Choosing moments to bound the energy of isoindole in the Pariser–Parr–Pople model

The molecule is C₈H₇N, with the SMILES c1ccc2c[nH]cc2c1. Its nine heavy atoms, numbered in that order, have one π orbital each, and the 10 bonds are 1–2–…–9, 1–9 and 4–8. The Hamiltonian is H = −t Σ hᵢⱼ + Σ εᵢnᵢ + U Σ nᵢ↑nᵢ↓ + Σ Vᵢⱼ(nᵢ − zᵢ)(nⱼ − zⱼ), where hᵢⱼ = Σσ (c†ᵢσ cⱼσ + h.c.) hops along a bond. Here t = 2.4 eV and U = 8 eV. The site energy εᵢ is −8 eV on nitrogen 6, and 0 elsewhere. The core charge zᵢ is 2 on atom 6, and 1 elsewhere. The geometry is idealized as flat, with bonds of 1.4 Å and regular rings. The last sum has each pair of atoms once. At r Å apart, Vᵢⱼ is the screened form U/(2√(1 + 0.6117r²)) rounded to 0.01 eV, which at the shortest distances gives 2.70 eV at 1.40 Å, 1.97 eV at 2.265 Å and 1.87 eV at 2.42 Å.

E₀ is the lowest energy of this finite lattice model with 10 π electrons. Which of nine families of constraints raise a lower bound on it most cheaply?

Bounds are rounded outwards (lower ones down, upper ones up), and in the table of candidates, shares between 1.5% and 2% are rounded down. Unless stated otherwise, gaps and percentages come from the printed numbers.

The Hückel levels are −9.364, −5.048, −2.884, −2.864, −0.708, 1.371, 3.108, 3.124 and 5.264 eV, so 10 free electrons close a shell below a gap of 2.079 eV, at a total of −41.74 eV. With the interaction, the best determinant found, which breaks spin symmetry with |n↑ − n↓| up to 0.37, gives E₀ ≤ −24.136 eV, and a Lanczos vector of spin 0 over 15,876 determinants gives E₀ ≤ −25.793 eV. Their difference, 1.657 eV, serves as the correlation energy.

A ground state makes the matrix ⟨A†B⟩ positive semidefinite for A, B in any list of operators, and has ⟨A†(Σnᵢ − 10)⟩ = 0, so the least ⟨H⟩ under these conditions is a lower bound. The first list has 1, cᵢσ, nᵢ, nᵢ↑nᵢ↓, cᵢ↑cᵢ↓, the spins Sᵢ and their adjoints. Averaging over spin rotations and the symmetry (1↔2, 3↔9, 4↔8, 5↔7) leaves 146 unknown moments, and the bound is −34.426 eV. No state has the optimal moments found. They make atom 1 empty, single and double with probabilities p₀ = 0.000, p₁ = 0.988 and p₂ = 0.012, for which Cauchy–Schwarz limits √(⟨h₁₂⟩² + ⟨h₁₉⟩²) to √(8p₁)(√p₀ + √p₂) = 0.31, yet they have √(1.146² + 1.502²) = 1.89.

At atom 4 the equations of motion are
  [c₄↑, H] = −2.4c₃↑ − 2.4c₅↑ − 2.4c₈↑ + 8n₄↓c₄↑ + φc₄↑,
  [n₄↓c₄↑, H] = 8n₄↓c₄↑ + φn₄↓c₄↑ − 2.4(n₄↓c₃↑ − S⁻₄c₃↓ + c†₃↓c₄↑c₄↓) − 2.4(n₄↓c₅↑ − S⁻₄c₅↓ + c†₅↓c₄↑c₄↓) − 2.4(n₄↓c₈↑ − S⁻₄c₈↓ + c†₈↓c₄↑c₄↓),
where φ = 2.7(n₃ − 1) + 2.7(n₅ − 1) + 2.7(n₈ − 1) + 1.97(n₆ − 2) + … is the potential of the other atoms.
They suggest some of these nine candidates, each taken together with adjoints, spin-rotated images and i ↔ j:
- Hubbard operators: nᵢ↓cᵢ↑ on the 9 atoms
- bond hops: c†ᵢσ cⱼσ′ on the 10 bonds
- spin-dressed electrons: Sᶻᵢcⱼ↑ + S⁻ᵢcⱼ↓ on the 10 bonds
- pair-dressed holes: c†ⱼ↓cᵢ↑cᵢ↓ on the 10 bonds
- electron triples: cᵢ↑cᵢ↓cⱼ↑ on the 10 bonds
- assisted hops: Σσ (nᵢ,−σ − ½)c†ᵢσ cⱼσ on the 10 bonds
- distant spin dressings: Sᶻᵢcₖ↑ + S⁻ᵢcₖ↓ on the 13 pairs i, k two bonds apart
- distant charge dressings: nᵢcₖ↑ on the 13 pairs i, k two bonds apart
- two-site density matrices: ρ ⪰ 0 on the 10 bonds

Each round tries every candidate left. The table gives the share of the remaining gap that it closes, and in brackets the moments that it adds. Of those that close at least 2% and a third of the round's largest share, the best per added moment is kept. A row ends when its family is kept. We stop after six rounds. Figures for sets whose bounds aren't printed use unrounded values.

candidate | round 1 | round 2 | round 3 | round 4 | round 5 | round 6
Hubbard operators | 77% (56) | 71% (40)
bond hops | 78% (211) | 70% (201) | 37% (201)
spin-dressed electrons | 0% (174) | 34% (158) | 33% (228) | 46% (208)
pair-dressed holes | 39% (162) | 22% (152) | 4% (222) | 13% (208) | 13% (342) | 19% (488)
electron triples | 0.1% (126) | 5% (114) | 0% (114) | 2% (107) | 1.6% (100) | 1% (100)
assisted hops | 34% (364) | 24% (348) | 12% (341) | 21% (475) | 13% (455) | 15% (455)
distant spin dressings | 0% (260) | 10% (260) | 12% (319) | 27% (288) | 22% (464)
distant charge dressings | 5% (254) | 8% (254) | 20% (313) | 10% (282) | 15% (486) | 17% (639)
two-site density matrices | 27% (16)

round | added | moments | largest block | seconds for the kept set | E₀ ≥ | gap/correlation energy
1 | two-site density matrices | 162 | 10 | 0.2 | −32.121 | 382%
2 | Hubbard operators | 202 | 10 | 0.2 | −27.627 | 111%
3 | bond hops | 403 | 20 | 0.5 | −26.952 | 70%
4 | spin-dressed electrons | 611 | 20 | 0.6 | −26.422 | 38%
5 | distant spin dressings | 1075 | 33 | 1.9 | −26.285 | 30%
6 | pair-dressed holes | 1563 | 43 | 3.7 | −26.192 | 24%

The spin-dressed electrons work together with the two-site density matrices: they raise the bound by under 0.001 eV in round 1, but by 2.181 eV in round 2. Once the Hubbard operators are in, the gain from bond hops falls from 4.442 eV to 0.675 eV. Leaving one family out of the final set multiplies its gap by 1.00 (two-site density matrices), 2.2 (Hubbard operators), 2.5 (bond hops), 1.79 (spin-dressed electrons), 1.37 (distant spin dressings) and 1.23 (pair-dressed holes).

Here are some uncertified moments of the optima found, beside the symmetry-averaged trial state's. Some spin correlations are left out.

moment | round 1 | round 2 | round 6 | trial state
⟨n₁⟩ | 1.000 | 1.012 | 1.023 | 1.020
⟨n₃⟩ | 1.006 | 1.022 | 1.016 | 1.012
⟨n₄⟩ | 1.031 | 1.057 | 1.057 | 1.059
⟨n₅⟩ | 1.114 | 1.077 | 1.082 | 1.086
⟨n₆⟩ | 1.698 | 1.664 | 1.641 | 1.647
⟨n₁↑n₁↓⟩ | 0.065 | 0.161 | 0.173 | 0.179
⟨n₃↑n₃↓⟩ | 0.066 | 0.157 | 0.166 | 0.171
⟨n₄↑n₄↓⟩ | 0.074 | 0.213 | 0.217 | 0.223
⟨n₅↑n₅↓⟩ | 0.156 | 0.175 | 0.202 | 0.213
⟨n₆↑n₆↓⟩ | 0.706 | 0.674 | 0.659 | 0.666
⟨h₁₂⟩ | 1.339 | 1.146 | 1.057 | 1.037
⟨h₁₉⟩ | 1.319 | 1.331 | 1.370 | 1.414
⟨h₃₄⟩ | 1.222 | 1.019 | 0.972 | 0.928
⟨h₄₅⟩ | 1.146 | 1.205 | 1.214 | 1.237
⟨h₄₈⟩ | 0.956 | 0.935 | 0.929 | 0.945
⟨S₁·S₂⟩ | – | – | −0.202 | −0.178
⟨S₁·S₉⟩ | – | – | −0.332 | −0.334
⟨S₃·S₄⟩ | – | – | −0.158 | −0.135
⟨S₄·S₅⟩ | – | – | −0.239 | −0.238

The mean occupations per one-electron orbital, each rounded on its own, are:

level | round 1 | round 2 | round 6 | trial state
−9.364 | 1.987 | 1.967 | 1.954 | 1.957
−5.048 | 1.994 | 1.979 | 1.956 | 1.959
−2.884 | 1.988 | 1.935 | 1.926 | 1.931
−2.864 | 1.996 | 1.939 | 1.927 | 1.922
−0.708 | 1.963 | 1.720 | 1.814 | 1.858
1.371 | 0.025 | 0.284 | 0.209 | 0.166
3.108 | 0.030 | 0.075 | 0.086 | 0.074
3.124 | 0.007 | 0.077 | 0.086 | 0.090
5.264 | 0.011 | 0.023 | 0.042 | 0.042

With the multipliers checked in interval arithmetic, the families kept give −26.192 ≤ E₀ ≤ −25.793 eV.